A conformal image of the disc, of degree 13 and with twofold symmetry

The region is the image of |z| < 1 under f = z + z³/3 + 3z⁵/20 + z⁷/14 + z⁹/36 + z¹¹/44 + z¹³/52. Bound the lowest eigenvalue λ of the continuum −∇² with a hard wall.

Bounds are rounded outwards (lower ones down, upper ones up). Gaps and percentages come from the printed bounds.

Here f′ = 1 + z² + 3z⁴/4 + z⁶/2 + z⁸/4 + z¹⁰/4 + z¹²/4. As (1 − z²)f′ = 1 − z⁴/4 − z⁶/4 − z⁸/4 − z¹⁴/4 has a positive real part, f is close-to-convex and so one-to-one (Kaplan). Pulled back to the disc, with z = r exp(iθ), the problem is −∇²ψ = λ|f′|²ψ. The area is π(1 + 1/3 + 9/80 + 1/28 + 1/144 + 1/176 + 1/208) ≤ 1.49899π, so with j = 2.4048255…, Faber–Krahn gives λ ≥ j²/1.49899 ≥ 3.858. The trial state 1 − r² gives λ ≤ 1/(1/6 + 1/60 + 3/1120 + 1/2016 + 1/15840 + 1/27456 + 1/43680) ≤ 5.359. The torsion function solves −∇²w₁ = |f′|² term by term:

source | term of w₁ | ∫source×w₁/π
1 | (1 − r²)/4 | 0.152015
r⁴ | (1 − r⁶)/36 | 0.027040
9r⁸/16 | 9(1 − r¹⁰)/1600 | 0.006291
r¹²/4 | (1 − r¹⁴)/784 | 0.001529
r¹⁶/16 | (1 − r¹⁸)/5184 | 0.000241
r²⁰/16 | (1 − r²²)/7744 | 0.000166
r²⁴/16 | (1 − r²⁶)/10816 | 0.000121
2r² × cos 2θ | (r² − r⁴)/6 × cos 2θ | 0.019539
3r⁶/2 × cos 2θ | (r² − r⁸)/40 × cos 2θ | 0.006114
3r¹⁰/4 × cos 2θ | 3(r² − r¹²)/560 × cos 2θ | 0.001681
r¹⁴/4 × cos 2θ | (r² − r¹⁶)/1008 × cos 2θ | 0.000355
r¹⁸/8 × cos 2θ | (r² − r²⁰)/3168 × cos 2θ | 0.000122
r²²/8 × cos 2θ | (r² − r²⁴)/4576 × cos 2θ | 0.000090
3r⁴/2 × cos 4θ | 3(r⁴ − r⁶)/40 × cos 4θ | 0.002798
r⁸ × cos 4θ | (r⁴ − r¹⁰)/84 × cos 4θ | 0.001026
3r¹²/8 × cos 4θ | (r⁴ − r¹⁴)/480 × cos 4θ | 0.000244
r¹⁶/4 × cos 4θ | (r⁴ − r¹⁸)/1232 × cos 4θ | 0.000112
r²⁰/8 × cos 4θ | (r⁴ − r²²)/3744 × cos 4θ | 0.000041
r⁶ × cos 6θ | (r⁶ − r⁸)/28 × cos 6θ | 0.000493
r¹⁰/2 × cos 6θ | (r⁶ − r¹²)/216 × cos 6θ | 0.000157
3r¹⁴/8 × cos 6θ | 3(r⁶ − r¹⁶)/1760 × cos 6θ | 0.000081
r¹⁸/4 × cos 6θ | (r⁶ − r²⁰)/1456 × cos 6θ | 0.000040
r⁸/2 × cos 8θ | (r⁸ − r¹⁰)/72 × cos 8θ | 0.000079
r¹²/2 × cos 8θ | (r⁸ − r¹⁴)/264 × cos 8θ | 0.000055
3r¹⁶/8 × cos 8θ | 3(r⁸ − r¹⁸)/2080 × cos 8θ | 0.000030
r¹⁰/2 × cos 10θ | (r¹⁰ − r¹²)/88 × cos 10θ | 0.000037
r¹⁴/2 × cos 10θ | (r¹⁰ − r¹⁶)/312 × cos 10θ | 0.000027
r¹²/2 × cos 12θ | (r¹² − r¹⁴)/104 × cos 12θ | 0.000013

The last column adds up to m₁ ≤ 0.22054. The disc with the same torsional rigidity πm₁ has a lower level (Kohler-Jobin), so λ ≥ j²/√(8m₁) ≥ 4.3539. Iterate −∇²wₙ₊₁ = |f′|²wₙ exactly, with mₙ = ∫|f′|²wₙ/π and m₀ = area/π. Then wₙ has the energy m₂ₙ₋₁/m₂ₙ, an upper bound, and the variance m₂ₙ₋₂/m₂ₙ − (m₂ₙ₋₁/m₂ₙ)². From below, Payne–Rayner's (∫ψ)² ≥ (4π/λ)∫ψ² gives λ²ⁿ⁺¹ ≥ 4/m₂ₙ, and Temple can use λ₂ ≥ 7.71, twice Faber–Krahn's bound (Krahn–Szegő).

n | m₂ₙ₋₁ | m₂ₙ | variance | Payne–Rayner | Temple | upper | Temple's gap/upper | time so far
1 | 0.22054 | 0.042837 | 8.487 | 4.5367 | 1.835 | 5.149 | 64% | 7 ms
2 | 0.0086064 | 0.0017425 | 0.19 | 4.7008 | 4.871 | 4.940 | 1.4% | 60 ms
3 | 0.00035359 | 7.1808×10⁻⁵ | 0.019 | 4.7641 | 4.9173 | 4.9242 | 0.14% | 0.2 s

The best mixtures of the first two, three and four iterates put λ in [4.888, 4.929], [4.92105, 4.92205] and [4.921988, 4.921992]. Against the last upper bound, Faber–Krahn is 22% too low, and Kohler-Jobin 12%.